A particle in a polyiamond of 21 triangles

·· ▲A ▼B ▲C ▼D ··
▲E ▼F ▲G ▼H ▲I ··
▼J ▲K ▼L ▲M ▼N ▲O
▲P ▼Q ▲R ▼S ▲T ▼U

These equilateral triangles of side 1 are joined along their common edges. Bound the lowest eigenvalue λ₁ of the continuum −∇² with hard walls. Is the uncorrected Crouzeix–Raviart level a lower bound?

Bounds are rounded outwards (lower ones down, upper ones up), and the tabulated levels μ are rounded down. Gaps and percentages come from the printed numbers.

The area is 21√3/4, so Faber–Krahn gives λ₁ ≥ 1.998. Along the three lattice directions, chord lengths ℓ are at most (4, 4, 3) in G, H and L; (4, 3, 3) in F, I, K, M, N, Q and S; (3, 3, 3) in E, J and R. Each chord costs at least π²/ℓ², |∇ψ|² is 2/3 of the three squared derivatives' sum, and no triangle, listed or not, has a smaller Σ1/ℓ² than the first, so λ₁ ≥ (2π²/3)(1/16 + 1/16 + 1/9) ≥ 1.553.

Crouzeix–Raviart functions are linear on each triangle and match only at edge midpoints. Their lowest level μ obeys μu = 16u − 4s, where s sums u over the other edges of an edge's two triangles. By Collatz–Wielandt, the largest s/u for any positive u on the 25 inner edges bounds μ from below:

edge | u | s | s/u ≤
AB | 18 | 36 + 26 = 62 | 3.445
AF | 36 | 18 + 37 + 68 = 123 | 3.417
BC | 26 | 18 + 22 + 50 = 90 | 3.462
CD | 22 | 26 + 50 = 76 | 3.455
CH | 50 | 26 + 22 + 74 + 49 = 171 | 3.420
EF | 37 | 36 + 24 + 68 = 128 | 3.460
EJ | 24 | 37 + 45 = 82 | 3.417
FG | 68 | 36 + 37 + 74 + 89 = 236 | 3.471
GH | 74 | 50 + 68 + 89 + 49 = 256 | 3.460
GL | 89 | 68 + 74 + 79 + 87 = 308 | 3.461
HI | 49 | 50 + 74 + 45 = 169 | 3.449
IN | 45 | 49 + 68 + 37 = 154 | 3.423
JK | 45 | 24 + 79 + 53 = 156 | 3.467
KL | 79 | 89 + 45 + 53 + 87 = 274 | 3.469
KQ | 53 | 45 + 79 + 26 + 34 = 184 | 3.472
LM | 87 | 89 + 79 + 68 + 66 = 302 | 3.472
MN | 68 | 45 + 87 + 66 + 37 = 235 | 3.456
MS | 66 | 87 + 68 + 39 + 35 = 229 | 3.470
NO | 37 | 45 + 68 + 15 = 128 | 3.460
OU | 15 | 37 + 15 = 52 | 3.467
PQ | 26 | 53 + 34 = 87 | 3.347
QR | 34 | 53 + 26 + 39 = 118 | 3.471
RS | 39 | 66 + 34 + 35 = 135 | 3.462
ST | 35 | 66 + 39 + 15 = 120 | 3.429
TU | 15 | 15 + 35 = 50 | 3.334

So μ ≥ 16 − 4×184/53 = 112/53, from KQ. Liu's bound 1/λ₁ ≤ 1/μ + (0.1893h)² allows for what such functions miss on triangles of side h. With h = 1 it gives λ₁ ≥ 1.964. From above, take a continuous piecewise linear ψ with these values on the lattice with h = 1/2, where dots lie on the wall:

         ·   ·   ·   ·   ·
       ·   4   5   3   ·
     ·   7  10   8   ·
   ·   8  14  15   9   ·
 ·   6  14  18  16   9   ·
   ·   9  16  18  15   7   ·
     ·   9  14  14  10   4   ·
   ·   3   7   8   7   4   ·
 ·   ·   ·   ·   ·   ·   ·

With Σψ² = 3433 and Σψψ′ = 8830 over neighbouring pairs, λ₁ ≤ 32(10299 − 8830)/(10299 + 8830) ≤ 2.458. On finer meshes, the same two methods give:

h | edges | μ | lower | upper | gap/upper | time
1/2 | 113 | 2.2799 | 2.234 | 2.450 | 8.8% | 10 ms
1/4 | 478 | 2.3173 | 2.3053 | 2.3669 | 2.6% | 30 ms
1/8 | 1964 | 2.32926 | 2.3262 | 2.3441 | 0.76% | 60 ms
1/16 | 7960 | 2.333055 | 2.33229 | 2.33759 | 0.23% | 0.5 s (also bounding λ₂ to λ₅)

Given λ₂ ≥ 4.96 from the last mesh, Lehmann–Goerisch with 1325 quartic functions narrows this to 2.334870 ≤ λ₁ ≤ 2.334882.

At h = 1, μ ≈ 2.169. With λ₁ ≈ 2.33488, and from h = 1 to 1/16, μ/λ₁ − 1 is −7.1%, −2.4%, −0.75%, −0.24% and −0.078%. So μ isn't seen to exceed λ₁ on these meshes, though only Liu's term guarantees a bound. That term accounts for 45% of the slack at h = 1/2 and 30% at 1/16.